The transverse-field Ising model on a 13-site fragment of the face-centred cubic lattice, at Γ = 0.5

With Pauli matrices on 13 sites, H = C − Γ Σ Xᵢ and C = Σ J ZᵢZⱼ over 18 bonds:
J = 2 on 2–6, 3–7, 9–12, 10–13
J = 1 on 1–5, 5–8
J = −1 on 1–2, 1–3, 2–4, 3–4, 4–6, 4–7, 8–9, 8–10, 9–11, 10–11, 11–12, 11–13
Bound the lowest energy E₀.

Bounds are rounded outwards (lower ones down, upper ones up), and the values g(b) are rounded down before they are summed. Errors come from the printed bounds.

C is least, −14, in 8 configurations, such as {1,2,3,4,8,9,10,11} down, which frustrates 4–6, 4–7, 11–12, 11–13. So −14 − 13×0.5 = −20.5 ≤ E₀ ≤ −14. Give each site half of its bonds' energy, of size at most ½Σ|J|. Xᵢ anticommutes with that, so E₀ ≥ −√(0.5² + 1²) − 6×√(0.5² + 1.5²) − 6×√(0.5² + 2²) ≥ −22.975. That ignores frustration. Sharing out only 0.25C, and bounding the rest by C's minimum, E₀ ≥ −0.75×14 − √(0.5² + 0.25²) − 6×√(0.5² + 0.375²) − 6×√(0.5² + 0.5²) ≥ −19.052.

No off-diagonal element is positive, so E₀ ≥ min Hψ/ψ over configurations, for any ψ > 0 (Barta). Take ψ = r^(C/2) with r = 0.6. If flipping site i raises C by 2bᵢ, then Hψ/ψ = Σ g(bᵢ) with g(b) = −b/2 − 0.5×0.6ᵇ, which is at least −2.065 at b = 4, −1.608 at 3, −1.18 at 2, −0.8 at 1, −0.5 at 0, −0.334 at −1, −0.389 at −2, −0.815 at −3, −1.859 at −4. The worst configuration at 8 of the 19 values of C:
C | configurations | down spins of the worst | Hψ/ψ
−14 | 8 | {1,2,3,4,8,9,10,11} | 4g(4) + 2g(3) + g(2) + 4g(1) + 2g(0) ≥ −16.856
−12 | 64 | {1,2,3,4,6,8,9,10,11} | 3g(4) + 2g(3) + 2g(2) + 3g(1) + 2g(0) + g(−1) ≥ −15.505
−10 | 232 | {1,2,3,4,8,9} | 2g(4) + 2g(3) + 3g(2) + 3g(1) + g(0) + g(−1) + g(−2) ≥ −14.509
−2 | 1118 | {5,6,7,11} | 2g(4) + 2g(3) + g(2) + 2g(1) + g(0) + 2g(−2) + 2g(−3) + g(−4) ≥ −14.893
2 | 1050 | {1,2,3,4,8,11} | 2g(4) + g(3) + g(2) + 2g(1) + g(0) + g(−1) + 2g(−3) + 3g(−4) ≥ −16.559
4 | 796 | {5,6,7,8,11} | 2g(4) + g(3) + 2g(1) + 2g(0) + 3g(−3) + 3g(−4) ≥ −16.36
10 | 222 | {1,2,4,8,11} | g(4) + g(2) + 2g(1) + g(−1) + g(−2) + 3g(−3) + 4g(−4) ≥ −15.449
22 | 2 | {1,4,5,8,11} | g(−2) + 6g(−3) + 6g(−4) ≥ −16.433
The other 11 values of C give at least −16.262, so Barta's bound is E₀ ≥ −16.856.

The eigenvector certifies −15.65959 ≤ E₀ ≤ −15.65958. It has mean X ≈ 0.36, and weight ≈ 0.81 on the 8 minima of C. Optimized Barta and Rayleigh bounds, with sizes counted after symmetry, and errors from that upper end relative to the 1.65958 that it gains below −14:
  log ψ ∝ C (1 parameter): −16.846 (71%) and −15.100 (34%)
  a weight per bond (5 parameters): −16.187 (32%) and −15.364 (18%)
  + ZᵢZⱼ at distance 2 (12 parameters, 0.3 s): −15.757 (5.9%) and −15.572 (5.3%)
  + all ZᵢZⱼ (23 parameters, 0.2 s): −15.734 (4.5%) and −15.638 (1.3%)
  + any function of each bᵢ (27 parameters, 0.5 s): −15.688 (1.7%) and −15.646 (0.82%)
Minimizing ⟨H⟩ subject only to ⟨O†O⟩ ≥ 0 needs no enumeration. It gives −16.266 (37%; 74 moments) with O spanned by 1 and single Paulis, −15.989 (20%; 141 moments) with bond ZZ too and −15.6650 (0.33%; 793 moments, 1 s) with all bond strings.

The two simple lower bounds at other fields, each retuned, with wC shared out among the sites and the rest bounded by C's minimum:
Γ | w | anticommutation ≥ | r | Barta ≥ | E₀ ≤
0.25 | 0.1 | −16.54 | 0.5 | −15.19 | −14.66
1 | 0.5 | −24.11 | 0.707 | −21.04 | −18.76
3 | 1 | −44.93 | 0.8611 | −42.99 | −41.21
10 | 1 | −131.91 | 0.9525 | −131.39 | −130.72